A two-dimensional donor in a lens-shaped cavity and an electric field

Hard parabolas keep an electron to r + z < 3 and r − z < 3, with H = −½∇² − 1/r + z, in effective atomic units. Enclose E, the lowest level that is even in y, in the continuum (y, z) plane.

Bounds are rounded outwards (lower ones down, upper ones up), as are the least and greatest ratios before they are added. Gaps come from the printed numbers.

The cavity runs from z = −1.5 to 1.5, so the free atom gives E ≥ −2 − 1.5.

With ξ = r + z, η = r − z and ψ = f(ξ)g(η), r(H − ε)ψ/ψ = α(ξ) + β(η) − 1, where
  αf = −ξf″ − ½f′ + (0.25ξ² − ½εξ)f,
  βg = −ηg″ − ½g′ + (−0.25η² − ½εη)g.
For positive f and g that vanish at the wall, min α + min β ≥ 1 proves E ≥ ε, and max α + max β ≤ 1 proves E ≤ ε, since (H − ε)ψ/ψ then has one sign (Barta). Put ξ = 3t in f and η = 3t in g, with derivatives in t from now on. When a quotient's numerator and denominator are expanded in t^j(1 − t)^(n − j), it is a weighted mean of the ratios of their coefficients.

At ε = −2.5:
  12αf = −4t f″ − 2f′ + (45t + 27t²)f, and a finite α needs f″(1) = −½f′(1),
  f = (1 − t)(25 − 58t + 62t² − 33t³ + 8t⁴) = 25 − 83t + 120t² − 95t³ + 41t⁴ − 8t⁵,
  α = (166 − 149t − 359t² + 504t³ + 189t⁴ − 531t⁵ + 216t⁶)/[12(25 − 58t + 62t² − 33t³ + 8t⁴)],
  with ratios 166/300 ≈ 0.5533, 847/1104 ≈ 0.7672, 1386/1764 ≈ 0.7857, 898/1620 ≈ 0.5543, 547/912 ≈ 0.5998, 174/300 ≈ 0.5800, 36/48 ≈ 0.7500.
  βg = −(1/3)t g″ − (1/6)g′ + (3.75t − 2.25t²)g, and a finite β needs g″(1) = −½g′(1),
  g = (1 − t)(11 − 19t + 20t² − 10t³ + 2t⁴) = 11 − 30t + 39t² − 30t³ + 12t⁴ − 2t⁵,
  β = (5 + 7.25t − 55t² + 102.75t³ − 82.5t⁴ + 30t⁵ − 4.5t⁶)/(11 − 19t + 20t² − 10t³ + 2t⁴),
  with ratios 5/11 ≈ 0.4545, 37.25/47 ≈ 0.7926, 56.25/90 ≈ 0.6250, 55.25/100 ≈ 0.5525, 43.25/67 ≈ 0.6455, 19.5/25 ≈ 0.7800, 3/4 ≈ 0.7500.
Since 0.553 + 0.454 > 1, E ≥ −2.5.

At ε = −1.5:
  12αf = −4t f″ − 2f′ + (27t + 27t²)f,
  f = (1 − t)(35 − 68t + 65t² − 32t³ + 8t⁴) = 35 − 103t + 133t² − 97t³ + 40t⁴ − 8t⁵,
  α = (206 − 445t + 629t² − 801t³ + 891t⁴ − 648t⁵ + 216t⁶)/[12(35 − 68t + 65t² − 32t³ + 8t⁴)],
  with ratios 206/420 ≈ 0.4905, 791/1704 ≈ 0.4642, 1494/3000 ≈ 0.4980, 1385/2976 ≈ 0.4654, 902/1764 ≈ 0.5113, 258/600 ≈ 0.4300, 48/96 ≈ 0.5000.
  βg = −(1/3)t g″ − (1/6)g′ + (2.25t − 2.25t²)g,
  g = (1 − t)(7 − 8t + 9t² − 5t³ + t⁴) = 7 − 15t + 17t² − 14t³ + 6t⁴ − t⁵,
  β = (2.5 + 1.25t − 13.25t² + 30.75t³ − 31.5t⁴ + 13.5t⁵ − 2.25t⁶)/(7 − 8t + 9t² − 5t³ + t⁴),
  with ratios 2.5/7 ≈ 0.3571, 16.25/34 ≈ 0.4779, 30.5/74 ≈ 0.4122, 40.25/91 ≈ 0.4423, 31.25/65 ≈ 0.4808, 11/25 ≈ 0.4400, 1/4 ≈ 0.2500.
Since 0.512 + 0.481 < 1, E ≤ −1.5.

Polynomials fitted to flatten α and β do better, and are checked exactly. Numerical solutions guide the fits and each ε. The ranges are taken at ε ≈ E, and gaps are relative to the free level's binding 2. Degrees 2, 3 and 4 gave no enclosure.
degree | range of α | range of β | lower | upper | relative gap | seconds
6 | 0.0064 | 0.012 | −2.031 | −1.946 | 0.043 | 0.2
8 | 4.2e-5 | 3.4e-4 | −1.9872 | −1.9856 | 8.0e-4 | 0.2
11 | 1.8e-7 | 6.9e-7 | −1.9863969 | −1.9863932 | 1.9e-6 | 0.1
15 | 3.4e-11 | 6.4e-11 | −1.98639504970 | −1.98639504927 | 2.2e-10 | 0.2
α and β approach the separation constants 0.5405 and 0.4595 (uncertified).

Varying the limit on r + z:
limit on r + z | lower | upper
2.1 | −1.9155 | −1.9154
2.7 | −1.9764 | −1.9763
3 | −1.9864 | −1.9863
4.2 | −1.9953 | −1.9952